Exactly solvable pieces for the spin-1 Heisenberg model on the frustrated bilayer honeycomb lattice, J = (3/4, −1/3, 1)

Spins 1 sit on the infinite frustrated bilayer honeycomb lattice. Its 2D cell has four sites (A1 to A4), and A4(−1,0) is A4 shifted by (−1,0) cells. Each cell's 14 bonds form three symmetry classes:
class 1, J₁ = 3/4: A1–A4, A1–A4(−1,0), A1–A4(0,−1), A2–A3, A2–A3(1,0), A2–A3(0,1) (in a layer, making separate nets)
class 2, J₂ = −1/3: A1–A3, A2–A4 (rungs, making dimers)
class 3, J₃ = 1: A1–A2, A1–A2(−1,0), A1–A2(0,−1), A3–A4, A3–A4(−1,0), A3–A4(0,−1) (diagonals between the layers, making separate nets)
H = Σ J Sᵢ·Sⱼ counts each bond once, with ħ = 1. Bound the ground-state energy per site, e.

Decimal bounds are rounded outwards (lower ones down, upper ones up). Gaps and percentages come from the printed numbers.

Let cₖ be the mean of ⟨S·S⟩ over class k. The classes have 3/2, 1/2 and 3/2 bonds per site, so e = (9/8)c₁ − (1/6)c₂ + (3/2)c₃. An operator inequality on a small piece, averaged over its symmetry copies, constrains c₁, c₂ and c₃ in any state. Minimizing e under such constraints gives a lower bound. A piece's sites are numbered as listed, and a sum of spins shares its letter with its quantum number.

Single bonds allow −2 ≤ c₁, c₂, c₃ ≤ 1, so e ≥ −65/12, with the optimum c = (−2, 1, −2).

Stars.
(a) On the four-arm star {A1, A2, A4, A2(−1,0), A2(0,−1)}, K = S₂+S₃+S₄+S₅ and T = S₁+K give S₁·K = (1/2)T(T+1) − (1/2)K(K+1) − 1, with minimum −5 at (K, T) = (4, 3) (next −4 at (3, 2), then −3 at (2, 1)). Its bonds 1–3 (class 1) and 1–2, 1–4, 1–5 (class 3) give c₁ + 3c₃ ≥ −5, which the last optimum's −8 violates.
(b) On the six-arm star {A1, A2, A4, A2(−1,0), A2(0,−1), A4(−1,0), A4(0,−1)}, K = S₂+…+S₇ and T = S₁+K give S₁·K = (1/2)T(T+1) − (1/2)K(K+1) − 1, with minimum −7 at (K, T) = (6, 5) (next −6 at (5, 4), then −5 at (4, 3)). Its bonds 1–3, 1–6, 1–7 (class 1) and 1–2, 1–4, 1–5 (class 3) give 3c₁ + 3c₃ ≥ −7, which the last optimum's −12 violates.
By c₂ ≤ 1, (a) and (b), e = (1/6)(−c₂) + (3/16)(c₁ + 3c₃) + (5/16)(3c₁ + 3c₃) ≥ −1/6 − 15/16 − 35/16 = −79/24, now at c = (−1, 1, −4/3).

Simplices.
(c) On the tetrahedron {A1, A2, A3, A4}, T = S₁+S₂+S₃+S₄ gives S₁·S₂ + S₁·S₃ + S₁·S₄ + S₂·S₃ + S₂·S₄ + S₃·S₄ = (1/2)T(T+1) − 4, with minimum −4 at T = 0 (next −3 at 1, then −1 at 2). Its bonds 1–4, 2–3 (class 1), 1–3, 2–4 (class 2) and 1–2, 3–4 (class 3) give 2c₁ + 2c₂ + 2c₃ ≥ −4, which the last optimum's −8/3 satisfies.
They gain nothing, as c = (−1, 1, −4/3) still satisfies the one inequality kept for these pieces.

Complete multipartite pieces.
(d) On the complete bipartite graph of 2 + 6 sites {A1, A3, A2, A4, A2(−1,0), A2(0,−1), A4(−1,0), A4(0,−1)}, K = S₁+S₂, L = S₃+…+S₈ and T = K+L give K·L = (1/2)T(T+1) − (1/2)L(L+1) − (1/2)K(K+1), with minimum −14 at (K, L, T) = (2, 6, 4) (next −12 at (2, 5, 3)). Its six class-1 and six class-3 bonds give 6c₁ + 6c₃ ≥ −14, which the last optimum's −14 just meets.
They gain nothing, as c = (−1, 1, −4/3) still satisfies all 3 inequalities kept for these pieces. The others are 2c₁ + 2c₂ ≥ −6, from equal weights on the square {A1, A2, A3, A4} (opposite corners first); and 2c₂ + 2c₃ ≥ −6, from equal weights on the square {A1, A4, A2, A3} (opposite corners first).

Pieces with weighted inner bonds gain nothing, as c = (−1, 1, −4/3) still satisfies all 146 inequalities kept for these pieces, which aren't listed here.

Trial states give upper bounds.
Put A2 and A4 down and A1 and A3 up in every cell. Then 6 of 6, 0 of 2 and 6 of 6 bonds are antiparallel, so c = (−1, 1, −1) and e ≤ −67/24 < −2.7916.
On each antiparallel bond, with i up and j down, now apply exp(−2iθ SˣᵢSʸⱼ), and write s = sin θ, u = cos θ. These gates commute, and a partner of spin S shortens a site's mean spin by u^(2S). Summing 2S over a site's partners gives m = 12. With g = uᵐ⁻¹, a gated bond's ⟨S·S⟩ is multiplied by gᵢgⱼ + s(gᵢ + gⱼ), and any other's by u^(2S) for each partner that its ends don't share:
  c₁ = −u²² − 2su¹¹
  c₂ = 1
  c₃ = −u²² − 2su¹¹
At s = 0.09, c ≈ (−1.08655, 1, −1.08655) and e ≤ −3.0188.

Each row keeps the pieces above it, except in the last column. Gaps run from the exact fractions above to the −3.0188 of the gated state, relative to its magnitude.
pieces added | inequalities kept for these pieces (the strongest for each left side) | e ≥ | gap | e ≥ from these and single bonds
single bonds | 6 | −5.4167 | 79% | −5.4167
stars | 17 | −3.2917 | 9.0% | −3.2917
simplices | 1 | −3.2917 | 9.0% | −4.2917
complete multipartite pieces | 3 | −3.2917 | 9.0% | −3.5417
pieces with weighted inner bonds | 146 | −3.2917 | 9.0% | −3.2917
The last column also rests on:
  2c₁ + c₂ + 6c₃ ≥ −9, from weights 2 (1–2, 1–3, 1–4, 1–5) and 1 (4–5) on the 5-site piece {A1, A2(−1,0), A2(0,−1), A2, A4}
  6c₁ + 3c₂ + 6c₃ ≥ −11, from weights 2 (1–2, 1–3, 1–4, 1–5, 1–6, 1–7) and 1 (2–3, 4–5, 6–7) on the three-triangle windmill {A1, A2, A4, A2(−1,0), A4(−1,0), A2(0,−1), A4(0,−1)}
  for simplices, e = (31/24)(−c₂) + (3/8)c₃ + (9/16)(2c₁ + 2c₂ + 2c₃) ≥ −31/24 − 3/4 − 9/4 = −103/24
  for complete multipartite pieces, e = (1/6)(−c₂) + (3/8)c₃ + (3/16)(6c₁ + 6c₃) ≥ −1/6 − 3/4 − 21/8 = −85/24
  for pieces with weighted inner bonds, e = (35/48)(−c₂) + (3/32)(2c₁ + c₂ + 6c₃) + (5/32)(6c₁ + 3c₂ + 6c₃) ≥ −35/48 − 27/32 − 55/32 = −79/24
Of the inequalities kept in all rows together, 159 aren't printed above, as no bound in the table needs them.

So −3.2917 ≤ e ≤ −3.0188. The gated state leaves slack 0 in c₂ ≤ 1, 0.6538 in (a) and 0.4807 in (b). Multiplied by 1/6, 3/16 and 5/16, that is 0%, 45% and 55% of the gap of 0.2729. With e ≤ −3.0188, single bonds and the lettered inequalities force −1.728 ≤ c₁ ≤ −0.563; c₂ ≥ 0.186; −1.479 ≤ c₃ ≤ −0.605.

Varying J₁ alone also uses:
  3c₃ ≥ −4, from equal weights on the three-arm star {A1, A2, A2(−1,0), A2(0,−1)}
  3c₁ + c₃ ≥ −5, from equal weights on the four-arm star {A1, A2, A4, A4(−1,0), A4(0,−1)}
The bound is then a broken line:
J₁ | optimal c | e ≥
0 to 1 | (−1, 1, −4/3) | −13/6 − (3/2)J₁
1 to 2 | (−4/3, 1, −1) | −5/3 − 2J₁